Cutting a C₂₃H₁₇ radical with four hexagons into fragments: lower bounds in the Hubbard model

The molecule is C₂₃H₁₇, with the SMILES [CH2]c1ccc2c(c1)c(C=Cc1ccccc1)cc1ccccc12. Its 23 carbons, numbered in that order, have one π orbital each, and the 26 bonds are 1–2–…–7, 8–9–…–16, 17–18–…–23, 2–7, 5–23, 6–8, 8–17, 11–16 and 18–23. The Hamiltonian is H = −t Σ hᵢⱼ + U Σ nᵢ↑nᵢ↓, where hᵢⱼ = Σσ (c†ᵢσ cⱼσ + h.c.) hops along a bond. Here t = 1 and U = 3, so energies are in units of t.

We bound E₀, the lowest energy of this finite lattice model with 23 π electrons, using interacting pieces of at most six atoms.

Bounds are rounded outwards (lower ones down, upper ones up), unless marked “about”. Gaps and percentages come from the printed numbers.

From above, the best determinant found gives −15.157 and a matrix-product state of bond dimension 300 gives E₀ ≤ −17.535, with a hopping energy of −27.5. For a lower bound, put xᵢ = nᵢ − 1 and qᵢ = xᵢ²/2. Since Σxᵢ = 0, the on-site terms equal 3Σqᵢ. If H is cut into pieces, E₀ is at least the sum of their lowest eigenvalues, each taken over all electron numbers N and spins S (Anderson's bound).

Start with the bonds. Each term is shared equally among those of the 26 pieces that contain it. Like pieces share a row.

piece | how many | N, S | energy ≥
−h₁₂ + 3q₁ + q₂ | 1 | 2, 0 | −1.2361
−h₂₃ + q₂ + (3/2)q₃ | 12 | 2, 0 | −1.4704
−h₃₄ + (3/2)(q₃ + q₄) | 9 | 2, 0 | −1.3861
−h₅₆ + q₅ + q₆ | 4 | 2, 0 | −1.5616

So E₀ ≥ −1.2361 − 12×1.4704 − 9×1.3861 − 4×1.5616 = −37.6022. The pieces' ground states disagree: ⟨q₂⟩ is 0.138 in {1, 2} but 0.175 in {2, 7} (the symmetry-averaged trial state has 0.161). Moving a little of a term to the piece where it contributes the higher energy raises the sum.

The next table tunes the shares, then adds a free-electron piece that spans the whole graph (its minimum is −Σ|one-electron levels|), and then lets overlapping pieces trade terms Sᵢ·Sⱼ, xᵢxⱼ and longer hops that cancel in the sum. A piece that lies inside a larger one is dropped. A linking piece is a bond that those rings miss, with its neighbours if that makes at most six.

pieces | how many | atoms in each | equal | tuned | free piece | trades | gap/hopping energy | seconds
bonds | 26 | 2 | −37.61 | −37.54 | −27.07 | −27.07 | 35% | 5.3
stars (an atom and its neighbours) | 22 | 3–4 | −23.05 | −20.64 | −20.64 | −20.50 | 11% | 6.7
connected triples | 36 | 3 | −25.22 | −23.43 | −22.39 | −22.33 | 17% | 13
hexagons with linking pieces | 8 | 4–6 | −21.89 | −20.56 | −20.17 | −19.79 | 8.2% | 21
connected sets of four | 56 | 4 | −25.06 | −20.27 | −20.27 | −19.45 | 7.0% | 64
bonds with all their neighbours | 25 | 4–6 | −22.75 | −19.90 | −19.90 | −18.91 | 5.0% | 70

For the bonds with all their neighbours, the three steps remove 55%, 0% and 19% of the equal shares' gap. The connected sets of four end above the hexagons with linking pieces, although the latter have up to six atoms. Without the free piece, the tuned bonds do worse than simply dropping U, which gives about −31.10.

Here is a whole certificate on the hexagons with linking pieces, with the shares from the column “free piece” rounded. One piece is left with no terms. A piece's slack is its mean in the trial state less its bound.

piece | copies | N, S | energy ≥ | slack
−h₁₂ − 0.6(h₂₃ + h₂₇) + 3q₁ + 3.3q₂ | 1 | tie, 3 to 5 electrons | −1.548 | 0.124
−0.4(h₂₃ + h₂₇) − 0.9h₃₄ − 0.8h₄₅ − 0.5h₅₆ − 0.7h₆₇ − 0.3q₂ + 3(q₃ + q₄ + q₇) + 2.4q₅ + 2.2q₆ | 1 | 6, 0 | −2.517 | 0.481
−0.1h₅₆ − 0.3h₅,₂₃ − 0.4(h₈,₁₇ + h₁₈,₂₃) − 0.7h₁₇,₁₈ + 0.6q₅ − 0.1q₈ + 2.8q₁₇ + 1.8q₁₈ + 1.7q₂₃ | 1 | 6, 0 | −1.301 | 0.480
−0.7h₆₈ − 0.9h₈₉ − 0.5(h₈,₁₇ + h₉,₁₀) + 0.8q₆ + 3.1q₈ + 2.6q₉ + 0.2(q₁₀ + q₁₇) | 1 | 5, 1/2 | −1.912 | 0.344
−0.5h₉,₁₀ − h₁₀,₁₁ − 0.6(h₁₁,₁₂ + h₁₁,₁₆) + 0.4q₉ + 2.8q₁₀ + 3.2q₁₁ + 0.3(q₁₂ + q₁₆) | 1 | 5, 1/2 | −1.978 | 0.259
−0.4(h₁₁,₁₂ + h₁₁,₁₆) − (h₁₂,₁₃ + h₁₃,₁₄ + h₁₄,₁₅ + h₁₅,₁₆) − 0.2q₁₁ + 2.7(q₁₂ + q₁₆) + 3(q₁₃ + q₁₄ + q₁₅) | 1 | 6, 0 | −3.627 | 0.105
−0.7h₁₈,₁₉ − 0.2h₁₈,₂₃ − (h₁₉,₂₀ + h₂₀,₂₁) − 0.9h₂₁,₂₂ − 0.6h₂₂,₂₃ + 1.2q₁₈ + 3(q₁₉ + q₂₀ + q₂₁ + q₂₂) + 1.3q₂₃ | 1 | 6, 0 | −3.114 | 0.263
−0.1(h₃₄ + h₈₉ + h₈,₁₇ + h₂₁,₂₂) − 0.2h₄₅ − 0.4(h₅₆ + h₁₈,₂₃ + h₂₂,₂₃) − 0.7h₅,₂₃ − 0.3(h₆₇ + h₆₈ + h₁₇,₁₈ + h₁₈,₁₉) | 1 | free | −4.278 | 0.682

So E₀ ≥ −1.548 − 2.517 − 1.301 − 1.912 − 1.978 − 3.627 − 3.114 − 4.278 = −20.275. The slacks add up to 2.738, which is this certificate's gap up to rounding, and 25% of that lies in the free piece. The best entry in the table of all the cuts gives −18.91 ≤ E₀ ≤ −17.535.